Delsarte–Yudin and Cohn–Woo three-point bounds for 70 particles on the sphere S⁶ with the logarithmic repulsion −ln r

N = 70 classical particles lie on the unit sphere in ℝ⁷, and r is the chord between two. The energy E sums −ln r over all 2415 pairs, and E₀ is its minimum.

Bounds are rounded outwards (lower ones down, upper ones up). The percentages that pairs and triples leave or close come from the printed bounds.

With t = x·y = 1 − r²/2, a pair has f(t) = −½ ln(2 − 2t). The zonal polynomials of S⁶ are P₁ = t, P₂ = (7t² − 1)/6, P₃ = (3t³ − t)/2, P₄ = (33t⁴ − 18t² + 1)/16, P₅ = (143t⁵ − 110t³ + 15t)/48, P₆ = (143t⁶ − 143t⁴ + 33t² − 1)/32, … By the addition theorem, each structure factor S_k = 1 + (1/35) Σ_pairs P_k(t) is a sum of squares. For h = Σ c_k P_k,
E = 2450 c₀ − 35 h(1) + Σ_pairs (f − h) + 35 Σ_(k≥1) c_k S_k,
so E₀ ≥ 2450 c₀ − 35 h(1) if h ≤ f and c₁, c₂, … ≥ 0.

Where should h touch f? The uniform moments are ⟨t^j⟩ = 0, 1/7, 0, 1/21, 0, 5/231, … If S₁ to S_m vanished, a particle's 69 partners would have Σ t^j = 70⟨t^j⟩ − 1 = −1, 9, −1, 7/3, −1, 17/33, … up to j = m. Rule m, the Gauss or Radau quadrature for these sums, puts w partners at each root t of a polynomial. As f's derivatives are nonnegative, its Hermite interpolant there is an h ≤ f. Each has c_k ≥ 0, and proves E₀ ≥ 35 Σ w f. The last column is the rule's own 1 + Σ w P_(m+1)(t), which no real configuration can make negative. All entries are calculated from the unrounded t and w.
m | polynomial | t (w) | f(t) | lower bound | S_(m+1)
1 | 69t + 1 | −0.014 (69) | −0.3538 | −854.4 | −10
2 | (t + 1)(17t − 2) | −1 (8.16), 2/17 (60.84) | −0.6931, −0.2840 | −802.7 | −11
3 | 31t² + 3t − 4 | −0.411 (31.27), 0.314 (37.73) | −0.5187, −0.1581 | −776.47 | −2.2
4 | (t + 1)(18t² − t − 2) | −1 (1.47), −0.307 (35.87), 0.362 (31.66) | −0.6931, −0.4803, −0.1217 | −773.46 | −1.1
5 | 15t³ + 9t² − 3t − 1 | −0.748 (5.16), −0.233 (34.96), 0.382 (28.88) | −0.6259, −0.4515, −0.1062 | −772.834 | 2.2
At m = 6, the rule has a root outside (−1, 1). Rule 5 has S₇ = 2.5, S₈ = −0.11, S₉ = 0.29, S₁₀ = 1.5, S₁₁ = 1.2. Imposing S_k ≥ 0 up to k = 20 gives −772.830.

For an explicit h of degree 5, round the nodes to −0.7, −0.7, −0.2, −0.2, 0.4, 0.4 (doubled where h is tangent). Calculated unrounded and shown to 6 decimals, f's divided differences are
order 0: −0.611888, −0.611888, −0.437734, −0.437734, −0.091161, −0.091161
order 1: 0.294118, 0.348307, 0.416667, 0.577623, 0.833333
order 2: 0.108378, 0.13672, 0.26826, 0.426184
order 3: 0.056684, 0.119582, 0.263207
order 4: 0.05718, 0.130569
order 5: 0.066717
h = −0.611888 + 0.294118(t + 0.7) + 0.108378(t + 0.7)² + 0.056684(t + 0.7)²(t + 0.2) + 0.05718(t + 0.7)²(t + 0.2)² + 0.066717(t + 0.7)²(t + 0.2)²(t − 0.4)
= −0.346747 + 0.498485t + 0.249122t² + 0.184293t³ + 0.150584t⁴ + 0.066717t⁵
= −0.303988 + 0.570025 P₁ + 0.283936 P₂ + 0.157076 P₃ + 0.07301 P₄ + 0.022395 P₅.
Here f − h = (t + 0.7)²(t + 0.2)²(t − 0.4)² f⁽⁶⁾(ξ)/720 ≥ 0, h(1) = 0.802454 and E₀ ≥ −772.86.

Could real particles follow rule 5? Call its shells A, B, C. The polynomials ℓ_a = Σ ℓ_ak P_k that are 1 on shell a and 0 on the others are 0.0924 − 0.2548 P₁ + 1.4737 P₂, 0.4507 − 1.1576 P₁ − 2.707 P₂, 0.4569 + 1.4124 P₁ + 1.2333 P₂. Sums of their products would be uniform averages, so a pair in shell c, at t, would carry 70 Σ ℓ_ak ℓ_bk P_k(t)/n_k − ℓ_a(1)δ_bc − ℓ_b(1)δ_ac triangles with the other sides a and b, where n_k = 1, 7, 27 counts harmonics. The table uses the unrounded t and ℓ, and takes each triangle on one of its sides.
ab on c | Gram determinant | count
AA on A | −1.517 | 0.229
AB on A | −0.436 | −0.909
AC on A | 0.162 | 4.839
BB on A | 0.25 | 13.435
BC on A | 0.373 | 22.437
CC on A | −0.069 | 1.602
BB on B | 0.811 | 15.961
BC on B | 0.787 | 16.021
CC on B | 0.586 | 9.547
CC on C | 0.674 | 16.033
The count is negative for AB on A. The count is positive, although a negative determinant forbids the triangle, for AA on A and CC on A.

For three distinct particles x, y, z let u = x·y, v = x·z, p = y·z − uv and q = (1 − u²)(1 − v²). The zonal polynomials of the azimuths about x become Q₀ = 1, Q₁ = p, Q₂ = (6p² − q)/5, Q₃ = (8p³ − 3pq)/5, Q₄ = (80p⁴ − 48p²q + 3q²)/35, Q₅ = (24p⁵ − 20p³q + 3pq²)/7, … Averaged over triples, M_k[i, j] = 68⟨u^i v^j Q_k⟩ + ⟨u^(i+j) (1 − u²)^k⟩ is positive semidefinite, by the same addition theorem, and the Gram determinant requires q ≥ p². A semidefinite program adds this up to total degree D, and interval arithmetic verifies its bound.
D | moments | nearest shells t (w) with w > 0.06, uncertified | lower bound | seconds
10 | 66 | −1 (0.2), −0.85 (1.5), −0.54 (8.2), −0.19 (30.9), 0.38 (28.2) | −772.757 | 0.6
12 | 101 | …, −0.53 (8.9), −0.2 (29.5), 0.2 (2.7), 0.39 (26.4), 0.61 (0.1) | −772.693 | 0.6
14 | 146 | …, −0.55 (6.1), −0.35 (11.6), −0.14 (21.9), 0.33 (7.7), 0.41 (20.3) | −772.666 | 4.8
16 | 203 | …, −0.44 (9.5), −0.22 (20.2), −0.04 (8.5), 0.38 (24.9), 0.48 (2.4) | −772.615 | 27

The best of 1000 numerical descents has, numerically, 35 kinds of site, with t from −1 to 0.527. Its verified energy gives −772.615 ≤ E₀ ≤ −772.409. Random positions average −728.08, so the correlation energy (the amount that the upper bound saves) is 44.33. Pairs alone leave 0.95% of the correlation energy. Triples close 17.3% of that at D = 10, 32.5% at D = 12, 39.0% at D = 14 and 51.1% at D = 16, leaving 0.46%.

At D = 12 the gain over pairs (uncertified) falls to 86% without M₀, 39% without M₁, 43% without M₂ and 70% without M₃. It stays above 95% without any one of q ≥ p², M₄ and M₅. These tests don't cover the other constraints. At D = 16, S₁ to S₉ are 0, 0.00030, 0, 0.00096, 0.081, 2.5, 1.4, 0.78, 0.29 in the relaxed optimum (where 0 means under 10⁻⁴) and 0, 5.7×10⁻⁵, 0, 0.0043, 0, 3.3, 0, 1.7, 0 in the trial. On the trial, the certificate's slack comes from penalized triangles (59%), M₄ (20%), M₃ (11%) and smaller terms (10%). No pair's slack can exceed the gap, so interval bounds on it show that a ground state has every r ≥ 0.21.